Spin conditions in density-matrix bounds: cyclic Ge₃⁺, (5e, 6o)

The model geometry is C2v, with these bond lengths in Å: Ge1–Ge2, Ge2–Ge3 2.40; Ge1–Ge3 2.65. H is the Coulomb Hamiltonian of 5 electrons in the 6 natural orbitals of a ²B₂ CASSCF/def2-SVP solution, with 45 inner orbitals (19 a₁, 5 a₂, 7 b₁, 14 b₂) kept full. This finite model is defined by its integrals in double precision, and its lower bounds say nothing about the continuum.

Orbitals (C2v labels; main atomic weights):
1 (a₁): mixed; Ge2 4s 39%, Ge1/Ge3 4p 34%
2 (b₁): π(Ge–Ge); Ge1/Ge3 4p 59%, Ge2 4p 39%
3 (b₂): σ(Ge1–Ge2, Ge2–Ge3); Ge1/Ge3 4p 48%, Ge2 4p 48%
4 (a₁): σ(Ge1–Ge3); Ge1/Ge3 4p 51%, Ge2 4p 41%
5 (b₁): π*(Ge1–Ge2, Ge2–Ge3); Ge2 4p 59%, Ge1/Ge3 4p 35%
6 (a₂): π*(Ge1–Ge3); Ge1/Ge3 4p 93%

The determinant Φ with occupations |221000⟩ and unpaired spins up lies at −6224.9903 hartree. E is H's lowest doublet eigenvalue, in millihartree (mEh) from there, and −E will be called the correlation energy. How much does each way of imposing the spin tighten the lower bound, and can the bounds order the doublet and the quartet of this H?

Energy bounds are rounded outwards (lower ones down, upper ones up). The gaps and percentages that follow come from the printed numbers.

⟨H⟩ is linear in the one- and two-electron density matrices (the moments), so its minimum under conditions that every state obeys is a lower bound, here certified in interval arithmetic. The minimizing moments are called the optimum. With annihilators a, occupations n = a†a and their total N, ⟨B†B⟩ ≥ 0 for any linear combination B of monomials aa (D), a†a† (Q) or a†a (G). For aaa (T1) or a†aa (T2), the three-electron terms cancel in ⟨B†B + BB†⟩ ≥ 0. T2′ is ⟨B†B + CC†⟩ ≥ 0, where C is of type a†aa and B adds single annihilators to it.

Full CI (51 ²B₂ functions) gives a state Ψ with the leading weights |221000⟩ 0.894, |021200⟩ 0.032, |111110⟩ 0.024, |201002⟩ 0.022, |201020⟩ 0.011, |210101⟩ 0.0048 and occupations 1.895, 1.893, 0.995, 0.102, 0.062, 0.053. Ψ proves E ≤ −54.015 and is numerically exact, so a lower bound's gap to that is its own slack. The lowest quartet (⁴A₂, led by |211100⟩ 0.944, |101210⟩ 0.023) is at most 5.825 and the lowest sextet (⁶B₂, led by |111110⟩ 1.00) is at most 130.0.

With only ⟨X(N − 5)⟩ = 0, for X = 1 or a†a, every spin is admitted. ⟨X(S_z − 1/2)⟩ = 0 admits every S ≥ 1/2. ⟨S²⟩ = 3/4 can also be put on spin-averaged moments. One can also fix ⟨S²⟩ together with any S_z of the doublet. In the top component, S_z = 1/2, which is Ψ's and has 3 ↑ and 2 ↓ electrons, ⟨S₋S₊⟩ = 3/4 − 1/2×3/2 = 0, so ⟨XS₊⟩ = 0 as well.

Lower bounds on E, with gaps over the correlation energy:
imposed | moments | DQG | DQG+T1 | DQG+T1+T2′ | seconds | ⟨S²⟩ at DQG
no spin | 117 | −65.92 (22%) | −59.34 (9.9%) | −55.040 (1.9%) | 0.04/0.06/0.2 | 0.95
S², averaged | 117 | −65.27 (21%) | −59.33 (9.8%) | −54.831 (1.5%) | 0.03/0.06/0.2 | 0.75
S_z = 1/2 alone | 274 | −61.87 (15%) | −56.88 (5.3%) | −54.579 (1.0%) | 0.09/0.2/0.9 | 0.83
S², S_z = 1/2, S₊ | 274 | −61.29 (13%) | −56.72 (5.0%) | −54.513 (0.92%) | 0.08/0.2/0.8 | 0.75

The top component closes 35% of the averaged DQG gap. In a true doublet, the projection theorem gives that component's n↑, n↓ = n/2 ± 2/3 ⟨s·S⟩ for an orbital with occupation n and spin s. At the DQG optima (uncertified):
orbital | n↑, n↓ in Ψ | top component | averaged n | averaged ⟨s·S⟩ | implied n↑, n↓
1 | 0.948, 0.947 | 0.944, 0.937 | 1.875 | 0.013 | 0.946, 0.929
2 | 0.948, 0.945 | 0.944, 0.921 | 1.863 | 0.000 | 0.932, 0.932
3 | 0.994, 0.002 | 0.972, 0.010 | 0.968 | 0.730 | 0.971, −0.003
4 | 0.053, 0.049 | 0.062, 0.058 | 0.132 | 0.023 | 0.081, 0.051
5 | 0.032, 0.030 | 0.041, 0.040 | 0.088 | −0.014 | 0.035, 0.053
6 | 0.026, 0.027 | 0.036, 0.035 | 0.074 | −0.002 | 0.036, 0.038
No doublet has n₃↓ = −0.003.

With S_z = 1/2 alone, the DQG optimum breaks ⟨XS₊⟩ = 0 for X = a†₃↓a₃↑.
term of XS₊ | Ψ | that optimum
a†₁↑a†₃↓a₃↑a₁↓ | 0.000 | 0.004
a†₂↑a†₃↓a₃↑a₂↓ | −0.001 | 0.009
n₃↓ − n₃↑n₃↓ | 0.001 | 0.017
a†₃↓a†₄↑a₄↓a₃↑ | 0.000 | 0.003
a†₃↓a†₅↑a₅↓a₃↑ | 0.000 | 0.000
a†₃↓a†₆↑a₆↓a₃↑ | 0.000 | 0.001
sum | 0.000 | 0.034

Even in the top component, the DQG optimum violates T1, for example on orbitals 2 [π(Ge–Ge)], 5 [π*(Ge1–Ge2, Ge2–Ge3)] and 6 [π*(Ge1–Ge3)]. Take B₁ = a₆↓a₆↑a₅↑ and B₂ = a₅↑a₂↓a₂↑ (braces are anticommutators).
rounded mean of | Ψ | DQG
{B₁†, B₁} = n₅↑n₆↑n₆↓ + (1−n₅↑)(1−n₆↑)(1−n₆↓) = 1 − n₅↑ − n₆↑ − n₆↓ + n₅↑n₆↑ + n₅↑n₆↓ + n₆↑n₆↓ | 0.939 | 0.947
{B₂†, B₂} = n₂↑n₂↓n₅↑ + (1−n₂↑)(1−n₂↓)(1−n₅↑) | 0.029 | 0.015
{B₁†, B₂} = [n₅↑ + (1−n₅↑)]a†₆↑a†₆↓a₂↓a₂↑ = a†₆↑a†₆↓a₂↓a₂↑ | −0.144 | −0.158
In the last column the cross term's size exceeds the Cauchy–Schwarz limit √(0.947×0.015) = 0.119. For B = B₁ + 5B₂, ⟨B†B + BB†⟩ = 0.947 + 25×0.015 − 10×0.158 = −0.258, against 0.224 in Ψ. Alone, this 2×2 block gives E ≥ −61.12, closing 2.3% of the gap.

There too, the DQG optimum violates T2, for example on orbitals 2 [π(Ge–Ge)], 3 [σ(Ge1–Ge2, Ge2–Ge3)], 4 [σ(Ge1–Ge3)] and 6 [π*(Ge1–Ge3)]. Take B₁ = a†₂↓a₆↑a₄↑ and B₂ = a†₆↓a₆↑a₃↑.
rounded mean of | Ψ | DQG
{B₁†, B₁} = (1−n₂↓)n₄↑n₆↑ + n₂↓(1−n₄↑)(1−n₆↑) = n₂↓ − n₂↓n₄↑ − n₂↓n₆↑ + n₄↑n₆↑ | 0.908 | 0.891
{B₂†, B₂} = n₃↑n₆↑(1−n₆↓) + (1−n₃↑)(1−n₆↑)n₆↓ | 0.004 | −0.003
{B₁†, B₂} = [n₆↑ + (1−n₆↑)]a†₄↑a†₆↓a₃↑a₂↓ = a†₄↑a†₆↓a₃↑a₂↓ | 0.055 | 0.082
The last column's −0.003 for B₂ is already impossible, and the cross term makes it worse. For B = B₁ − 7B₂, ⟨B†B + BB†⟩ = 0.891 − 49×0.003 − 14×0.082 = −0.404, against 0.334 in Ψ. Alone, this 2×2 block gives E ≥ −61.04, closing 3.4% of the gap.

With averaged moments, the DQG optimum violates T1, for example on orbitals 2 [π(Ge–Ge)], 5 [π*(Ge1–Ge2, Ge2–Ge3)] and 6 [π*(Ge1–Ge3)]. Take B₁ = a₆↓a₆↑a₅↑ and B₂ = a₅↑a₂↓a₂↑.
rounded mean of | averaged Ψ | DQG
{B₁†, B₁} = n₅↑n₆↑n₆↓ + (1−n₅↑)(1−n₆↑)(1−n₆↓) = 1 − n₅↑ − n₆↑ − n₆↓ + n₅↑n₆↑ + n₅↑n₆↓ + n₆↑n₆↓ | 0.940 | 0.944
{B₂†, B₂} = n₂↑n₂↓n₅↑ + (1−n₂↑)(1−n₂↓)(1−n₅↑) | 0.029 | 0.015
{B₁†, B₂} = [n₅↑ + (1−n₅↑)]a†₆↑a†₆↓a₂↓a₂↑ = a†₆↑a†₆↓a₂↓a₂↑ | −0.144 | −0.165
In the last column the cross term's size exceeds the Cauchy–Schwarz limit √(0.944×0.015) = 0.119. For B = B₁ + 5B₂, ⟨B†B + BB†⟩ = 0.944 + 25×0.015 − 10×0.165 = −0.331, against 0.225 in the averaged Ψ.

The quartet is bounded with averaged moments and ⟨S²⟩ = 15/4. With the top component's bounds and the two trial energies, that encloses its height above the doublet.
conditions | quartet ≥ | at least | at most
DQG | −11.78 | −11.78 − (−54.015) = 42.235 | 5.825 − (−61.29) = 67.115
DQG+T1 | −1.25 | −1.25 − (−54.015) = 52.765 | 5.825 − (−56.72) = 62.545
DQG+T1+T2′ | 0.68 | 0.68 − (−54.015) = 54.695 | 5.825 − (−54.513) = 60.338
DQG proves that the doublet is the lower of the two in these orbitals, and the last rung pins the splitting to a width of 5.643, or 9.4% of the trial energies' difference.